Counting the bound states of the well 1/(1 + r)⁴

In the continuum in three dimensions, H = −∇² + V(r) (ħ = 1, mass ½), with V(r) = −600/(1 + r)⁴. For E = 0, −30 and −100, limit the number N(ℓ) of levels below E with angular momentum ℓ, and the total Σ(2ℓ + 1)N(ℓ).

Limits and their constants are rounded outwards to the digits shown (lower ones down, upper ones up), before being turned into whole counts; bounds on q may have an extra margin. The tables' limits and the percentages come from the printed numbers.

In t = ln r, N(ℓ) counts the levels of −d²/dt² − q below −λ², where λ = ℓ + ½ and q = r²(E − V). At E = 0, q = 600r²/(1 + r)⁴, which peaks at r ≈ 1.0. As q ≤ 37.51 ≤ 6.5², only ℓ ≤ 5 can count (Hardy). Each nodal interval needs its own share of ∫q₊^p dt, where q₊ = max(q, 0) (Bargmann for p = 1, otherwise Glaser–Martin–Grosse–Thirring):
∫q₊ dt = 100, times 1/2, gives N ≤ 50.00/λ
∫q₊² dt = 18000/7 ≈ 2571.4, times 3/16, gives N ≤ 482.2/λ³
∫q₊⁴ dt = 360000000/143 ≈ 2517500, times 945/8192, gives N ≤ 290500/λ⁷
∫√q₊ dt = 10√6 ≈ 24.495, times 2/π, gives N ≤ 15.60, as V is monotonic (Calogero–Cohn)
Solvable wells in t, with y ∝ r^b, give both limits. Pöschl and Teller's c + Ay/(1 + y)² has ⌈(√(A + b²/4) − 2√(λ² − c))/b − ½⌉ levels. A negative count means none. Interval arithmetic proves:
(a) Aimed at ℓ = 4, y = r^(5/4) allows q ≥ −7.97 + 180y/(1 + y)², so N ≥ ⌈10.244 − 8√(λ² + 7.97)/5⌉.
(b) Aimed at ℓ = 0, y = r^(3/2) allows q ≥ −0.51 + 152y/(1 + y)², so N ≥ ⌈7.734 − 4√(λ² + 0.51)/3⌉.
(c) Aimed at ℓ = 0, y = r^(3/2) allows q ≤ 156y/(1 + y)², so N ≤ ⌈7.842 − 4λ/3⌉.
The table has the three integral limits that depend on λ, which are to be rounded down, and the lettered ones, which are to be rounded up. Then come the range that all the limits prove, Calogero and Cohn's included, and the true N from a validated node count.
ℓ | p=1 | p=2 | p=4 | (a) | (b) | (c) | proved | N
0 | 100 | 3860 | 37200000 | 5.65 | 6.57 | 7.18 | 7–8 | 7
1 | 33.4 | 143 | 17100 | 5.12 | 5.51 | 5.85 | 6 | 6
2 | 20.0 | 30.9 | 476 | 4.21 | 4.26 | 4.51 | 5 | 5
3 | 14.3 | 11.3 | 45.2 | 3.04 | 2.97 | 3.18 | 4 | 4
4 | 11.2 | 5.30 | 7.78 | 1.74 | 1.65 | 1.85 | 2 | 2
5 | 9.10 | 2.90 | 1.91 | 0.35 | 0.33 | 0.51 | 1 | 1
The total, 107, is bracketed by 7 + 18 + 25 + 28 + 18 + 11 = 107 and 8 + 18 + 25 + 28 + 18 + 11 = 108. For ℓ ≤ 5, Bargmann alone allows 595, and all the integrals 268. Numerically, as λ rises from ½, N drops at λ ≈ 1.198, 2.026, 2.818, 3.584, 4.330, 5.060 and 5.778. These have Σλ ≈ 24.794 and Σλ³ ≈ 482.09, which are 50% and 99.98% of their Lieb–Thirring limits, 50.00 and 482.2.

At E = −30, q = 600r²/(1 + r)⁴ − 30r², which peaks at r ≈ 0.55 and vanishes at 1.11. As q ≤ 22.37 ≤ 5.5², only ℓ ≤ 4 can count. The integrals are about 35.426, 559.59, 198810 and 10.822, so N ≤ 17.72/λ, 105.0/λ³, 22940/λ⁷ and 6.89.
Morse's c + A(2y − y²) has ⌈(√A − √(λ² − c))/|b| − ½⌉ levels.
(a) Aimed at ℓ = 3, y = r/0.55 allows q ≥ −7.64 + 30(2y − y²), so N ≥ ⌈4.977 − √(λ² + 7.64)⌉.
(b) Aimed at ℓ = 0, y = (r/0.59)^(5/4) allows q ≥ −0.87 + 22(2y − y²), so N ≥ ⌈3.252 − 4√(λ² + 0.87)/5⌉.
(c) Aimed at ℓ = 3, y = (r/0.5)³ allows q ≤ 6.47 + 72y/(1 + y)², so N ≤ ⌈2.373 − 2√(λ² − 6.47)/3⌉ for λ² > 6.47.
(d) Aimed at ℓ = 0, y = (r/0.47)² allows q ≤ 0.1 + 96y/(1 + y)², so N ≤ ⌈4.425 − √(λ² − 0.1)⌉.
ℓ | p=1 | p=2 | p=4 | (a) | (b) | (c) | (d) | proved | N
0 | 35.5 | 840 | 2940000 | 2.16 | 2.40 | none | 4.04 | 3–5 | 3
1 | 11.9 | 31.2 | 1350 | 1.83 | 1.83 | none | 2.96 | 2–3 | 3
2 | 7.09 | 6.72 | 37.6 | 1.25 | 1.11 | none | 1.95 | 2 | 2
3 | 5.07 | 2.45 | 3.57 | 0.51 | 0.35 | 0.78 | 0.94 | 1 | 1
4 | 3.94 | 1.16 | 0.62 | −0.31 | −0.43 | −0.10 | −0.06 | 0 | 0
The total, 29, is bracketed by 3 + 6 + 10 + 7 = 26 and 5 + 9 + 10 + 7 = 31.

At E = −100, q = 100r²(6/(1 + r)⁴ − 1), which peaks at r ≈ 0.32 and vanishes at 0.565. As q ≤ 10 ≤ 3.5², only ℓ ≤ 2 can count. The integrals are about 13.729, 95.174, 6678.2 and 6.4363, so N ≤ 6.865/λ, 17.85/λ³, 770.4/λ⁷ and 4.10.
(a) Aimed at ℓ = 0, y = (r/0.34)^(3/2) allows q ≥ −0.12 + 9.7(2y − y²), so N ≥ ⌈1.576 − 2√(λ² + 0.12)/3⌉.
(b) Aimed at ℓ = 2, y = (r/0.3)³ allows q ≤ 2.38 + 32y/(1 + y)², so N ≤ ⌈1.451 − 2√(λ² − 2.38)/3⌉ for λ² > 2.38.
(c) Aimed at ℓ = 0, y = r/0.32 allows q ≤ 0.01 + 10(2y − y²), so N ≤ ⌈2.663 − √(λ² − 0.01)⌉.
ℓ | p=1 | p=2 | p=4 | (a) | (b) | (c) | proved | N
0 | 13.8 | 143 | 98700 | 1.17 | none | 2.18 | 2–3 | 2
1 | 4.58 | 5.29 | 45.1 | 0.54 | none | 1.17 | 1–2 | 1
2 | 2.75 | 1.15 | 1.27 | −0.11 | 0.14 | 0.17 | 0–1 | 0
The total, 5, is bracketed by 2 + 3 = 5 and 3 + 6 + 5 = 14.